Zero-point energy of ¹²C¹²⁷I from local energies

The ²Π state of ¹²C¹²⁷I, not rotating and with electron spin ignored, is modelled in cm⁻¹ on the whole line by

H = −3.46 d²/dx² + V, V = 29200y² − 1100y³ + 2000y⁴, y = 1 − e⁻ˣ < 1.

Here x = 1.5(r − 2.037) for a bond length r in Å, and the reduced mass 10.963 u gives the kinetic coefficient K = 3.46. V was fitted to CCSD(T)/def2-TZVPP energies from 1.79 to 2.44 Å (rms error 2 cm⁻¹ about its unrounded minimum) and made to keep a single well outside that range; the rounded numbers define H.

Enclose the lowest eigenvalue E₀, and test the spectroscopic formulas for ¹²C¹²⁷I against it. All claims are about this model, not about experiment.

Bounds, including any figure marked "at least", are rounded outwards (lower ones down, upper ones up). Slacks and percentages come from the printed numbers.

Expanding, V = 29200(x² − 1.038x³ + 0.7083x⁴ + …). Perturbation theory then gives levels Y₀₀ + ωₑ(v + ½) − ωₑxₑ(v + ½)², with ωₑ = 2√(3.46·29200) = 635.710626, ωₑxₑ = 3.309241 and Dunham's constant Y₀₀ = 0.104089.

A Morse curve D(y − η)² has levels (2v + 1)√(KD)(1 − η) − K(v + ½)². With D = 29064 and η = 7.4×10⁻⁵, V minus that curve is about −0.0001592 + 4.301y + 136y² − 1100y³ + 2000y⁴, which is at least −0.031 (lowest at y = −0.014). So

E₀ ≥ √(3.46·29064)·0.999926 − 3.46/4 − 0.031 ≥ 316.19.

For A = d/dx + W(y), H = K A†A + U with U = V − KW² + K(1 − y)dW/dy, so E₀ ≥ min U. A linear W repeats the Morse comparison. A term wy² in W would cancel the −1100y³ at w ≈ −1.73, and keeps U bounded below for |w| < √(2000/3.46) = 24.0. Take

W = −0.5188 + 91.91y − 1.73y²,
U ≈ 317.077 − 0.01448y − 22.41y² + 0.3098y³ + 1990y⁴.

U has minima 317.015 at y = −0.075 and 317.013 at y = 0.075, so E₀ ≥ 317.01. That removes 87% of the Morse bound's slack. It is still 0.12 under the best upper bound below, 317.1311151. In an uncertified grid solution the discarded K⟨A†A⟩ accounts for 0.00012 cm⁻¹, and the rest is the mean of U above the bound.

From above, take φ = exp(−91.47x − 92e⁻ˣ). Integrating by parts, 184⟨yⁿ⁺¹⟩ = (1.06 − n)⟨yⁿ⟩ + n⟨yⁿ⁻¹⟩, so ⟨y⟩ = 0.005761, ⟨y²⟩ = 0.00543666115, ⟨y³⟩ = 3.4844×10⁻⁵ and ⟨y⁴⟩ = 8.82738×10⁻⁵. The kinetic energy is 3.46·91.47/2, and

E₀ ≤ ⟨H⟩ ≈ 158.243100 + 158.750506 − 0.038328 + 0.176548, at most 317.13183.

The local energy Hφ/φ ≈ 317.348 + 19.1y − 85.44y² − 1100y³ + 2000y⁴ has variance σ² = 1.4372. Also V ≥ 29100(y − 0.0003)² − 1, which puts E₁ above 942.8. Temple's inequality, E₀ ≥ ⟨H⟩ − σ²/(E₁ − ⟨H⟩), then lowers ⟨H⟩ by 1.4372/(942.8 − 317.13183) ≈ 0.002297, to E₀ ≥ 317.12952.

Now multiply φ by a polynomial F(y). Any positive ψ gives Barta's bound E₀ ≥ min Hψ/ψ, which is the factorization with W = −ψ′/ψ; a linear program chooses F for it. Temple's bound uses the F of lowest energy (Ritz's). Each slack is the distance below 317.1311151, relative to the anharmonic shift |E₀ − ωₑ/2| = 0.724.

degree ≤ | Barta | slack | Temple | slack | Ritz (upper) | time
0 | 290.41 | 3690% | 317.12952 | 0.22% | 317.13183 | 200 ms
2 | 315.63 | 207% | 317.1295 | 0.22% | 317.13183 | 400 ms
4 | 317.046 | 12% | 317.1311143 | 0.00011% | 317.1311153 | 500 ms
6 | 317.13051 | 0.084% | 317.1311150 | 1.4×10⁻⁵% | 317.1311151 | 900 ms
8 | 317.131085 | 0.0042% | 317.1311150 | 1.4×10⁻⁵% | 317.1311151 | 1.1 s

Barta's certificate for degree ≤ 4 is F = 1 − 0.01121y + 0.038y² + 0.602y³ + 0.23y⁴. Its local energy dips to 2584 at y = −1.780, 317.0467 at y = −0.073 and 317.0472 at y = 0.072, while φ has an rms width of 0.074 in y. Sturm's theorem shows that neither F nor (H − 317.046)(Fφ)/φ has a root with y ≤ 1.

Barta's bound passes Temple's for φ alone at degree 6. For ¹²C¹²⁷I the best enclosure is 317.1311150 ≤ E₀ ≤ 317.1311151 cm⁻¹. Hence ωₑ/2 = 317.855 is too high by at least 0.72, ωₑ/2 − ωₑxₑ/4 = 317.028 is too low by at least 0.10 and ωₑ/2 − ωₑxₑ/4 + Y₀₀ = 317.132092 is too high by at least 0.00097.

Gaps and ratios use the printed bounds unless stated. Intermediate decimals and uncertified values are each rounded from full precision, but the tested formulas use the printed constants. The final lower bound is the table's at degree 6, and the worked certificates are lower rungs.